A sum of squares for the XXZ model on a tetrahedron

Each site has a spin ½ with Pauli matrices X, Y, Z, and a string is a product of these. Enclose the lowest eigenvalue E₀ of
  (a) H = −3X₁X₂ − 3Y₁Y₂ − 3X₁X₃ − 3Y₁Y₃ − 3X₁X₄ − 3Y₁Y₄ − 3X₂X₃ − 3Y₂Y₃ − 3X₂X₄ − 3Y₂Y₄ − 3X₃X₄ − 3Y₃Y₄ − Z₁Z₂ − Z₁Z₃ − Z₁Z₄ − Z₂Z₃ − Z₂Z₄ − Z₃Z₄
  (b) H = −2X₁X₂ − 2Y₁Y₂ − 2X₁X₃ − 2Y₁Y₃ − 2X₁X₄ − 2Y₁Y₄ − 2X₂X₃ − 2Y₂Y₃ − 2X₂X₄ − 2Y₂Y₄ − 2X₃X₄ − 2Y₃Y₄ − Z₁Z₂ − Z₁Z₃ − Z₁Z₄ − Z₂Z₃ − Z₂Z₄ − Z₃Z₄

Bounds are rounded outwards (lower ones down, upper ones up). Percentages come from the rounded numbers as printed.

(a) Giving each term its own lowest eigenvalue, E₀ ≥ −42. The aim is to write the energy as a constant plus squares A†A, whose means cannot be negative. H is unchanged by the site permutations (1 2 3 4) and (1 2). Average the ground state over the group that these generate, and write ≃ between operators that then have equal means. Then H ≃ −18X₁X₂ − 18Y₁Y₂ − 6Z₁Z₂. In A†A, two strings with real coefficients leave a cross term only if they commute, and a relative factor i reverses that. Take
  A₁ = 5Z₂X₃ − 4X₂Z₃ − 4Z₂X₄ + Z₃X₄ + X₂Z₄
    A₁² = 59 − 40Y₂Y₃ − 40X₃X₄ − 8X₂X₄ − 8Z₃Z₄ − 8Z₂Z₃ − 8Y₂Y₄ ≃ 59 − 48Y₁Y₂ − 48X₁X₂ − 16Z₁Z₂
Let W = 3A₁², and compare it with the energy term by term:
operator | coefficient in W | in 8H
X₁X₂ | 3·(−48) = −144 | −144
Y₁Y₂ | 3·(−48) = −144 | −144
Z₁Z₂ | 3·(−16) = −48 | −48
1 | 3·59 = 177 | 0
So 8H ≃ W − 177. As ⟨W⟩ ≥ 0, E₀ ≥ −177/8 = −22.125.

For an upper bound, start from the state with X₁X₂ = Y₁Y₂ = X₃X₄ = Y₃Y₄ = 1. With c = cos θ and s = sin θ, U = exp(iθG/2) has U†PU = cP + i·sPG if P anticommutes with G. Apply U in turn for
  G = Y₁X₃Z₄, c₁ = 3/5, s₁ = −4/5
  G = Y₁Z₂X₃, c₂ = 4/5, s₂ = 3/5
  G = Z₂Y₃X₄, c₃ = 12/13, s₃ = 5/13
Only products of the fixed strings have nonzero means in the starting state, so ⟨X₁X₂⟩ = ⟨X₃X₄⟩ = c₁c₃ − s₁s₂s₃ = 48/65, ⟨Y₁Y₂⟩ = ⟨Y₃Y₄⟩ = c₂c₃ = 48/65, ⟨X₁X₃⟩ = ⟨X₂X₄⟩ = c₁s₂c₃ − s₁s₃ = 16/25, ⟨Y₁Y₃⟩ = ⟨Y₂Y₄⟩ = −s₁c₂ = 16/25, ⟨X₁X₄⟩ = ⟨X₂X₃⟩ = s₂ = 3/5, ⟨Y₁Y₄⟩ = ⟨Y₂Y₃⟩ = −s₁c₃ − c₁s₂s₃ = 3/5, ⟨Z₁Z₂⟩ = ⟨Z₃Z₄⟩ = −c₁c₂ = −12/25, ⟨Z₁Z₃⟩ = ⟨Z₂Z₄⟩ = −c₂s₃ = −4/13, ⟨Z₁Z₄⟩ = ⟨Z₂Z₃⟩ = s₁s₂c₃ + c₁s₃ = −69/325. This gives ⟨H⟩ = −3·(48/65) − 3·(48/65) − 3·(16/25) − 3·(16/25) − 3·(3/5) − 3·(3/5) − 3·(3/5) − 3·(3/5) − 3·(16/25) − 3·(16/25) − 3·(48/65) − 3·(48/65) + 12/25 + 4/13 + 69/325 + 69/325 + 4/13 + 12/25 = −7066/325 ≤ −21.7415.

Hence −22.125 ≤ E₀ ≤ −21.7415, a gap of 1.8% of the trial energy's depth below the spectrum's mean (at 0). Numerically (uncertified) E₀ ≈ −22.0000, so the upper bound has 67% of the slack.

(b) Term by term, E₀ ≥ −30. Average as before. Then H ≃ −12X₁X₂ − 12Y₁Y₂ − 6Z₁Z₂. Take
  A₁ = 2Y₁Y₃ + 3X₁X₄ − 4X₃X₄ + 2Z₁Z₄ + 3iY₁Z₃X₄
    A₁†A₁ = 42 − 12X₃X₄ − 24X₁X₃ − 12Y₁Y₄ − 18Z₁Z₃ − 24Y₁Y₃ ≃ 42 − 36X₁X₂ − 36Y₁Y₂ − 18Z₁Z₂
Let W = A₁†A₁:
operator | in W | in 3H
X₁X₂ | −36 | −36
Y₁Y₂ | −36 | −36
Z₁Z₂ | −18 | −18
1 | 42 | 0
So 3H ≃ W − 42. Thus E₀ ≥ −14.

For an upper bound, start from the state with X₁X₂ = Y₁Y₂ = X₃X₄ = Y₃Y₄ = 1. Apply U in turn for
  G = Y₁X₃Z₄, c₁ = 3/5, s₁ = −4/5
  G = Y₁Z₂X₃, c₂ = 4/5, s₂ = 3/5
  G = Z₂Y₃X₄, c₃ = 12/13, s₃ = 5/13
Then ⟨X₁X₂⟩ = ⟨X₃X₄⟩ = c₁c₃ − s₁s₂s₃ = 48/65, ⟨Y₁Y₂⟩ = ⟨Y₃Y₄⟩ = c₂c₃ = 48/65, ⟨X₁X₃⟩ = ⟨X₂X₄⟩ = c₁s₂c₃ − s₁s₃ = 16/25, ⟨Y₁Y₃⟩ = ⟨Y₂Y₄⟩ = −s₁c₂ = 16/25, ⟨X₁X₄⟩ = ⟨X₂X₃⟩ = s₂ = 3/5, ⟨Y₁Y₄⟩ = ⟨Y₂Y₃⟩ = −s₁c₃ − c₁s₂s₃ = 3/5, ⟨Z₁Z₂⟩ = ⟨Z₃Z₄⟩ = −c₁c₂ = −12/25, ⟨Z₁Z₃⟩ = ⟨Z₂Z₄⟩ = −c₂s₃ = −4/13, ⟨Z₁Z₄⟩ = ⟨Z₂Z₃⟩ = s₁s₂c₃ + c₁s₃ = −69/325. This gives ⟨H⟩ = −2·(48/65) − 2·(48/65) − 2·(16/25) − 2·(16/25) − 2·(3/5) − 2·(3/5) − 2·(3/5) − 2·(3/5) − 2·(16/25) − 2·(16/25) − 2·(48/65) − 2·(48/65) + 12/25 + 4/13 + 69/325 + 69/325 + 4/13 + 12/25 = −4494/325 ≤ −13.8276.

Hence −14 ≤ E₀ ≤ −13.8276, a gap of 1.2% of the trial energy's depth below the spectrum's mean (at 0). Numerically E₀ ≈ −14.0000, so the upper bound has all of the slack.